Exact dimer ground states of the spin-½ sawtooth chain

Each cell n ∈ ℤ has spins aₙ and bₙ of length ½ (ħ = 1), in that order. With Tₙ = aₙ + bₙ,

H = D + λV, D = Σₙ 0.5 Tₙ², V = Σₙ aₙ₊₁·Tₙ.

Singlets on these dimers have energy 0. Bracket the range −λ₋ ≤ λ ≤ λ₊ in which no state is lower.

If C is a spin, or a sum of spins, outside a dimer of total spin T, and has length at most ℓ, then −r T²/2 ≤ C·T ≤ ℓ T²/2, with r = 1 for ℓ = ½ and ℓ + 1 otherwise, the triplet being the worst case. H ≥ 0 as long as each dimer's term in D pays for its terms in λV.

For λ > 0, the terms of V, grouped by dimer, obey aₙ₊₁·Tₙ ≥ −Tₙ²/2, so λ₊ ≥ 1.

Any state with ⟨λV⟩ < 0 wins once |λ| > ⟨D⟩/|⟨V⟩|. As a product state that repeats every cell, couple b₁ with a₂ to a singlet, so that ⟨b₁·a₂⟩ = −3/4. Per cell this has ⟨D⟩ = 3/4 and ⟨V⟩ = −3/4, so λ₊ ≤ 1. So λ₊ = 1 exactly.

For λ < 0, the terms of −V, grouped by dimer, obey −aₙ₊₁·Tₙ ≥ −(1/2) Tₙ²/2, so λ₋ ≥ 2.

As a product state that repeats every cell, point a₁, b₁ up. Per cell this has ⟨D⟩ = 1 and ⟨V⟩ = 1/2, so λ₋ ≤ 2. So λ₋ = 2 exactly.